Casimir bounds for a Heisenberg magnet in a field on an infinite decorated chain of three sites per cell

Site i has spin sᵢ and spin vector Sᵢ (ħ = 1). H is the sum of h over all shifts of the site numbers by multiples of 3. Enclose the ground-state energy per cell, e₀, for
  (a) h = 3S₁·S₂ + S₂·S₃ + S₂·S₅ − 2(S₁ᶻ + S₂ᶻ + S₃ᶻ), with all spins 1/2
  (b) h = S₁·S₂ + S₂·S₃ + S₂·S₅ − 2(S₁ᶻ + S₂ᶻ + S₃ᶻ), with all spins 1/2
  (c) h = S₁·S₂ + S₂·S₃ + S₂·S₅ − 6(S₁ᶻ + S₂ᶻ + S₃ᶻ), with all spins 2

Bounds are rounded outwards (lower ones down, upper ones up). Percentages come from the rounded numbers as printed.

(a) Giving each term its own lowest eigenvalue, e₀ ≥ −27/4. Larger blocks can do better, and the addition of angular momenta solves some of them. Translates of a term count as the same term.

If the spins of two groups of sites add up to p ≥ q, the scalar product of their spin vectors is at least −q(p + 1). Two groups of sites whose spins add up to p and q have, at total spin S, a scalar product of at least [S(S+1) − p(p+1) − q(q+1)]/2. When a block's field μ equals one of its allowed values of S, S(S+1)/2 − μS is least there. Allowing single bonds to take shares of the field, write h as the sum of the left sides in
  2(−S₃ᶻ) ≥ −1
  S₁·S₂ ≥ −(1/2)·(3/2) = −3/4
  2[S₁·S₂ − (S₁ + S₂)ᶻ] ≥ 2[(2 − 2·(3/4))/2 − 1] = −3/2
  S₅·S₂ ≥ −3/4
  S₂·S₃ ≥ −3/4
The shared terms add up: 1 + 2 = 3 for S₁·S₂. So e₀ ≥ −19/4 = −4.75.

Allowing stars (a site with some of its neighbours), write h as the sum of the left sides in
  (1/2)(−S₃ᶻ) ≥ −1/4
  S₁·S₂ ≥ −3/4
  (1/2)[S₁·S₂ − (S₁ + S₂)ᶻ] ≥ (1/2)[(2 − 2·(3/4))/2 − 1] = −3/8
  S₂·(S₁ + S₃) − (3/2)(S₁ + S₂ + S₃)ᶻ ≥ (15/4 − 3/4 − 2)/2 − 9/4 = −7/4
  (1/2)S₅·(S₂ + S₄ + S₈) ≥ −(1/2)·(1/2)·(5/2) = −5/8
Here −1/2 − 1·(3/2) = −2 for S₃ᶻ, S₁ᶻ, S₂ᶻ; 1 + 1/2 + 1 + 1/2 = 3 for S₁·S₂; (1/2)·2 = 1 for S₂·S₅. So e₀ ≥ −15/4 = −3.75.

For an upper bound, take the state, repeated every three sites, with
  the singlet S₁·S₂ = −3/4
  S₃ᶻ = 1/2
A bond between separate factors of the state gives ⟨Sᵢᶻ⟩⟨Sⱼᶻ⟩. This gives ⟨h⟩ = 3·(−3/4) − 2·(1/2) = −13/4 = −3.25.

Hence −3.75 ≤ e₀ ≤ −3.25, a gap of 15% of the trial energy's depth below the spectrum's mean (at 0). A ring of 12 sites gives −3.350 (uncertified).

(b) Term by term, e₀ ≥ −21/4.

Allowing single bonds to take shares of the field, write h as the sum of the left sides in
  −S₁ᶻ ≥ −1/2
  −S₃ᶻ ≥ −1/2
  S₁·S₂ − (S₁ + S₂)ᶻ ≥ (2 − 2·(3/4))/2 − 1 = −3/4
  S₅·S₂ ≥ −3/4
  S₂·S₃ − (S₂ + S₃)ᶻ ≥ −3/4
Here −1 − 1 = −2 for S₁ᶻ, S₃ᶻ, S₂ᶻ. So e₀ ≥ −13/4 = −3.25.

Allowing stars, write h as the sum of the left sides in
  (1/2)(−S₁ᶻ) ≥ −1/4
  (1/2)(−S₃ᶻ) ≥ −1/4
  (1/4)[S₅·S₂ − (S₂ + S₅)ᶻ] ≥ (1/4)[(2 − 2·(3/4))/2 − 1] = −3/16
  (3/8)S₅·(S₂ + S₈) ≥ −(3/8)·(1/2)·2 = −3/8
  S₂·(S₁ + S₃) − (3/2)(S₁ + S₂ + S₃)ᶻ ≥ −7/4
Here −1/2 − 1·(3/2) = −2 for S₁ᶻ, S₃ᶻ; 1/4 + (3/8)·2 = 1 for S₂·S₅; −(1/4)·2 − 1·(3/2) = −2 for S₂ᶻ. So e₀ ≥ −45/16 = −2.8125.

For an upper bound, take the state, repeated every six sites, with
  S₅ + S₇ + S₉ (spin 3/2) and S₈ coupled to spin 1 up, with scalar product −5/4 and ⟨S₅ᶻ⟩ = ⟨S₇ᶻ⟩ = ⟨S₉ᶻ⟩ = 5/12, ⟨S₈ᶻ⟩ = −1/4
  S₄ᶻ = S₆ᶻ = 1/2
In a group of sites at its largest spin p, Sᵢ acts as sᵢ/p times the group's spin, and an inner bond gives sᵢsⱼ. The moments follow from a rule: if spins p and q are coupled to total spin S with Sᶻ = S, the first has the mean z component [S(S+1) + p(p+1) − q(q+1)]/(2S + 2). Two cells give e₀ ≤ [−5/12 − 5/12 + (−1/4)·(5/12) + (1/2)·(5/12) + (5/12)·(1/2) − 5/12 − 2·2]/2 = −79/32 ≤ −2.4687.

Hence −2.8125 ≤ e₀ ≤ −2.4687, a gap of 14% of the trial energy's depth below the spectrum's mean (at 0). A ring of 12 sites gives −2.623.

(c) Term by term, e₀ ≥ −54.

Allowing single bonds to take shares of the field, write h as the sum of the left sides in
  3(−S₁ᶻ) ≥ −6
  3(−S₃ᶻ) ≥ −6
  S₁·S₂ − 3(S₁ + S₂)ᶻ ≥ (12 − 2·6)/2 − 9 = −9
  S₅·S₂ ≥ −2·3 = −6
  S₂·S₃ − 3(S₂ + S₃)ᶻ ≥ −9
Here −3 − 1·3 = −6 for S₁ᶻ, S₃ᶻ; −1·3 − 1·3 = −6 for S₂ᶻ. So e₀ ≥ −36.

Allowing stars, write h as the sum of the left sides in
  −S₁ᶻ ≥ −2
  −S₃ᶻ ≥ −2
  (1/4)[S₅·S₂ − 2(S₂ + S₅)ᶻ] ≥ (1/4)[(6 − 2·6)/2 − 4] = −7/4
  (3/8)S₅·(S₂ + S₈) ≥ −(3/8)·2·5 = −15/4
  S₂·(S₁ + S₃) − 5(S₁ + S₂ + S₃)ᶻ ≥ (30 − 6 − 20)/2 − 25 = −23
Here −1 − 1·5 = −6 for S₁ᶻ, S₃ᶻ; 1/4 + (3/8)·2 = 1 for S₂·S₅; −(1/4)·4 − 1·5 = −6 for S₂ᶻ. So e₀ ≥ −65/2 = −32.5.

For an upper bound, take the state, repeated every six sites, with
  S₂ + S₄ + S₆ (spin 6) and S₅ coupled to spin 4 up, with scalar product −14 and ⟨S₂ᶻ⟩ = ⟨S₄ᶻ⟩ = ⟨S₆ᶻ⟩ = 28/15, ⟨S₅ᶻ⟩ = −8/5
  S₁ᶻ = S₃ᶻ = 2
Two cells give e₀ ≤ [2·(28/15) + (28/15)·2 − 14/3 − 14/3 − 14/3 + (−8/5)·(28/15) − 6·8]/2 = −28.76.

Hence −32.5 ≤ e₀ ≤ −28.76, a gap of 13% of the trial energy's depth below the spectrum's mean (at 0).